Six quantum particles joined as a network of 8 bonds: bounds from springs

Six distinguishable particles of mass 1 move in the one-dimensional continuum at zero total momentum. They are bonded along 12, 14, 15, 16, 23, 34, 36, 45, and H = Σpᵢ²/2mᵢ + Σ_bonds v(r), with ħ = 1. Bound the ground-state energy E for v = ln r and v = r³.

Bounds are rounded outwards (lower ones down, upper ones up), and the constants in their formulas in the safe direction. Percentages come from the printed numbers.

If the kinetic energy is at least Σap², with each p conjugate to its bond, then E is at least the sum of the lowest levels e(a) of ap² + v. The naive split divides each particle's 1/2m equally among its bonds. Any springs kr²/2 on the bonds give a split that wastes nothing: if their ground state has ⟨r²⟩ = (1/2)D on a bond, then a = kD²/2 and p = Σₗ⟨rₗ·r⟩pₗ/⟨r²⟩ (optimized Hall–Post). In the tables D, a and e are rounded down in turn, and sums count each bond of a row. For k = 1 the normal modes' z = ω² solve (z − 2)(z − 3)(z − 4)(z² − 7z + 8) = 0, and are 1.44, 2, 3, 4, 5.56, so Σω = ΣD ≈ 8.704.
bonds | naive a | D | a
12, 16 | 1/8 + 1/4 = 3/8 | 1.103199 | 0.608524
14 | 1/8 + 1/6 = 7/24 | 0.983125 | 0.483267
15 | 1/8 + 1/4 = 3/8 | 1.079219 | 0.582356
23, 36 | 1/4 + 1/6 = 5/12 | 1.126642 | 0.634661
34 | 1/6 + 1/6 = 1/3 | 1.079219 | 0.582356
45 | 1/6 + 1/4 = 5/12 | 1.102662 | 0.607931

For v = ln r, scaling gives e(a) ≥ −0.529838 + (ln a)/2. The best springs obey k ∝ 1/D, solved by iteration (0.04 s) and rounded.
bond | naive e | e at k = 1 | tuned k | D | a | e
12 (×2) | −1.0203 | −0.77820 | 0.85 | 1.19268 | 0.60455 | −0.78148
14 | −1.1460 | −0.89344 | 1 | 1.01693 | 0.51707 | −0.85963
15 | −1.0203 | −0.80018 | 0.89 | 1.14155 | 0.57989 | −0.80230
23 (×2) | −0.9676 | −0.75718 | 0.83 | 1.22819 | 0.62600 | −0.76405
34 | −1.0792 | −0.80018 | 0.89 | 1.14570 | 0.58411 | −0.79868
45 | −0.9676 | −0.77869 | 0.87 | 1.16933 | 0.59478 | −0.78962
Summing over bonds gives E ≥ −8.1889 (naive), −6.34325 (k = 1) and −6.34129 (tuned k). Parabolas α + 3.87 kr²/2 that touch v lie above it, so envelope theory gives Σα + (1/2)Σω ≤ −8.8780 + 4.0682 × √3.87, and E ≤ −0.8749. A Gaussian with variances sD has ⟨H⟩ ≤ 1.0171/s + 4 ln s − 4.4788, so E ≤ −5.9561 at s = 0.254. Write it as exp(−ρ²/4s). Any function of this hyperradius ρ sees at most −0.81368∇² + 8 ln ρ − 10.064 in 5 dimensions, the operator that reproduces those terms, so E ≤ −6.0773. A sum of 50 Gaussians reaches −6.1973 (12 s).
Thus −6.34129 ≤ E ≤ −6.1973. Relative to ⟨T⟩ = 4, the three splits fall short by 50%, 3.6% and 3.6%, and the envelope misses by 133%. Tuning the springs closes 1% of the gap left at k = 1.

For v = r³, scaling gives e(a) ≥ 1.02294 a^(3/5). The best springs obey k ∝ √D, solved by iteration (0.04 s) and rounded.
bond | naive e | e at k = 1 | tuned k | D | a | e
12 (×2) | 0.5678 | 0.759305 | 0.99 | 1.109419 | 0.609251 | 0.759850
14 | 0.4884 | 0.661245 | 0.94 | 1.001579 | 0.471485 | 0.651524
15 | 0.5678 | 0.739542 | 0.98 | 1.090976 | 0.583212 | 0.740194
23 (×2) | 0.6049 | 0.778709 | 1 | 1.129217 | 0.637565 | 0.780845
34 | 0.5291 | 0.739542 | 0.98 | 1.090172 | 0.582352 | 0.739539
45 | 0.6049 | 0.758861 | 0.99 | 1.112876 | 0.613054 | 0.762692
Summing over bonds gives E ≥ 4.5356 (naive), 5.975218 (k = 1) and 5.975339 (tuned k). Parabolas α + 1.92 kr²/2 that touch v lie below it, so envelope theory gives Σα + (1/2)Σω ≥ −0.9993 + 4.3179 × √1.92, and E ≥ 4.9837. A Gaussian with variances sD has ⟨H⟩ ≤ 1.0795/s + 14.667 s^(3/2), so E ≤ 6.0084 at s = 0.299. Functions of its hyperradius see at most −0.86360∇² + 1.1489 ρ³ in 5 dimensions, so E ≤ 5.9941. A sum of 50 Gaussians reaches 5.9856 (3.2 s).
Thus 5.975339 ≤ E ≤ 5.9856. Relative to the best upper bound, the three splits fall short by 24%, 0.17% and 0.17%, and the envelope misses by 17%. Tuning the springs closes 1% of the gap left at k = 1.